Testing twelve moments of four fermion modes

The c are fermion operators, and n = c†c. Does any state have these means?
  (a) ⟨n₁⟩ = 0.3, ⟨n₂⟩ = 0.55, ⟨n₃⟩ = 0.7, ⟨n₄⟩ = 0.45, ⟨n₁n₄⟩ = 0.2, ⟨n₂n₃⟩ = 0.45, ⟨n₃n₄⟩ = 0.2, ⟨c†₁c₃⟩ = −0.35, ⟨c†₂c₄⟩ = −0.4, ⟨n₃c†₂c₄⟩ = −0.3, ⟨n₄c†₁c₃⟩ = −0.4, ⟨c†₁c†₄c₃c₂⟩ = −0.3
  (b) ⟨n₁⟩ = 0.24, ⟨n₂⟩ = 0.86, ⟨n₃⟩ = 0.36, ⟨n₄⟩ = 0.54, ⟨n₁n₄⟩ = 0.04, ⟨n₂n₃⟩ = 0.26, ⟨n₃n₄⟩ = 0.04, ⟨c†₁c₃⟩ = 0.16, ⟨c†₂c₄⟩ = −0.16, ⟨n₃c†₂c₄⟩ = −0.12, ⟨n₄c†₁c₃⟩ = 0.04, ⟨c†₁c†₄c₃c₂⟩ = −0.08
  (c) ⟨n₁⟩ = 0.74, ⟨n₂⟩ = 0.04, ⟨n₃⟩ = 0.22, ⟨n₄⟩ = 0.8, ⟨n₁n₄⟩ = 0.64, ⟨n₂n₃⟩ = 0, ⟨n₃n₄⟩ = 0.16, ⟨c†₁c₃⟩ = 0.32, ⟨c†₂c₄⟩ = 0.36, ⟨n₃c†₂c₄⟩ = 0.1, ⟨n₄c†₁c₃⟩ = 0.32, ⟨c†₁c†₄c₃c₂⟩ = −0.2
  (d) ⟨n₁⟩ = 0.85, ⟨n₂⟩ = 0.15, ⟨n₃⟩ = 0.1, ⟨n₄⟩ = 0.9, ⟨n₁n₄⟩ = 0.8, ⟨n₂n₃⟩ = 0.05, ⟨n₃n₄⟩ = 0.05, ⟨c†₁c₃⟩ = −0.25, ⟨c†₂c₄⟩ = 0.25, ⟨n₃c†₂c₄⟩ = 0.05, ⟨n₄c†₁c₃⟩ = −0.2, ⟨c†₁c†₄c₃c₂⟩ = 0.2

(a) For A = x₁·c†₁c†₄ + x₂·c†₂c†₃ + x₃·c†₃c†₄ with real x, every state has ⟨A†A⟩ = xᵀMx ≥ 0 (the Q condition). Here Mᵢⱼ is the real part of ⟨Oᵢ†Oⱼ⟩, for the operators O in A. The given means are real, so the adjoint of each operator has the same mean:
  M₁₁ = 1 − ⟨n₁⟩ − ⟨n₄⟩ + ⟨n₁n₄⟩; M₁₂ = ⟨c†₁c†₄c₃c₂⟩; M₁₃ = −⟨c†₁c₃⟩ + ⟨n₄c†₁c₃⟩
  M₂₂ = 1 − ⟨n₂⟩ − ⟨n₃⟩ + ⟨n₂n₃⟩; M₂₃ = ⟨c†₂c₄⟩ − ⟨n₃c†₂c₄⟩
  M₃₃ = 1 − ⟨n₃⟩ − ⟨n₄⟩ + ⟨n₃n₄⟩
With the given numbers, M = [[0.45, −0.3, −0.05], [−0.3, 0.2, −0.1], [−0.05, −0.1, 0.05]]. No principal 2 × 2 minor is negative. Completing squares,
  20xᵀMx = (−x₁ − 2x₂ + x₃)² + 8(x₁ − x₂)² − 8x₂².

The squared forms are independent, so a negative coefficient makes xᵀMx negative for some x, and no state has these means. For example, A = c†₁c†₄ + c†₂c†₃ + c†₃c†₄ demands 3 − ⟨n₁⟩ − ⟨n₂⟩ − 2⟨n₃⟩ − 2⟨n₄⟩ − 2⟨c†₁c₃⟩ + 2⟨c†₂c₄⟩ + ⟨n₁n₄⟩ + ⟨n₂n₃⟩ + ⟨n₃n₄⟩ − 2⟨n₃c†₂c₄⟩ + 2⟨n₄c†₁c₃⟩ + 2⟨c†₁c†₄c₃c₂⟩ ≥ 0, but 3 − 0.3 − 0.55 − 2·0.7 − 2·0.45 − 2·(−0.35) + 2·(−0.4) + 0.2 + 0.45 + 0.2 − 2·(−0.3) + 2·(−0.4) + 2·(−0.3) = −0.2.

(b) With the given numbers, M = [[0.26, −0.08, −0.12], [−0.08, 0.04, −0.04], [−0.12, −0.04, 0.14]]. Completing squares,
  50xᵀMx = 2(−2x₁ + x₂ − x₃)² + 5(x₁ − 2x₃)² − 15x₃².

No state has these means: A = c†₁c†₄ + c†₂c†₃ + c†₃c†₄ demands 3 − ⟨n₁⟩ − ⟨n₂⟩ − 2⟨n₃⟩ − 2⟨n₄⟩ − 2⟨c†₁c₃⟩ + 2⟨c†₂c₄⟩ + ⟨n₁n₄⟩ + ⟨n₂n₃⟩ + ⟨n₃n₄⟩ − 2⟨n₃c†₂c₄⟩ + 2⟨n₄c†₁c₃⟩ + 2⟨c†₁c†₄c₃c₂⟩ ≥ 0, but 3 − 0.24 − 0.86 − 2·0.36 − 2·0.54 − 2·0.16 + 2·(−0.16) + 0.04 + 0.26 + 0.04 − 2·(−0.12) + 2·0.04 + 2·(−0.08) = −0.04.

(c) With the given numbers, M = [[0.1, −0.2, 0], [−0.2, 0.74, 0.26], [0, 0.26, 0.14]]. Completing squares,
  50xᵀMx = 5(x₁ − 2x₂)² + (1/7)(13x₂ + 7x₃)² − (50/7)x₂².

No state has these means: A = 2c†₁c†₄ + c†₂c†₃ − c†₃c†₄ demands 6 − 4⟨n₁⟩ − ⟨n₂⟩ − 2⟨n₃⟩ − 5⟨n₄⟩ + 4⟨c†₁c₃⟩ − 2⟨c†₂c₄⟩ + 4⟨n₁n₄⟩ + ⟨n₂n₃⟩ + ⟨n₃n₄⟩ + 2⟨n₃c†₂c₄⟩ − 4⟨n₄c†₁c₃⟩ + 4⟨c†₁c†₄c₃c₂⟩ ≥ 0, but 6 − 4·0.74 − 0.04 − 2·0.22 − 5·0.8 + 4·0.32 − 2·0.36 + 4·0.64 + 0.16 + 2·0.1 − 4·0.32 + 4·(−0.2) = −0.04.

(d) With the given numbers, M = [[0.05, 0.2, 0.05], [0.2, 0.8, 0.2], [0.05, 0.2, 0.05]]. Completing squares,
  20xᵀMx = (x₁ + 4x₂ + x₃)².

No square has a negative coefficient, which proves nothing by itself. But the means are those of |1100⟩ + 4|1001⟩ + |0110⟩ + |0101⟩ − |0011⟩ (created in the order of the modes), of squared norm 20.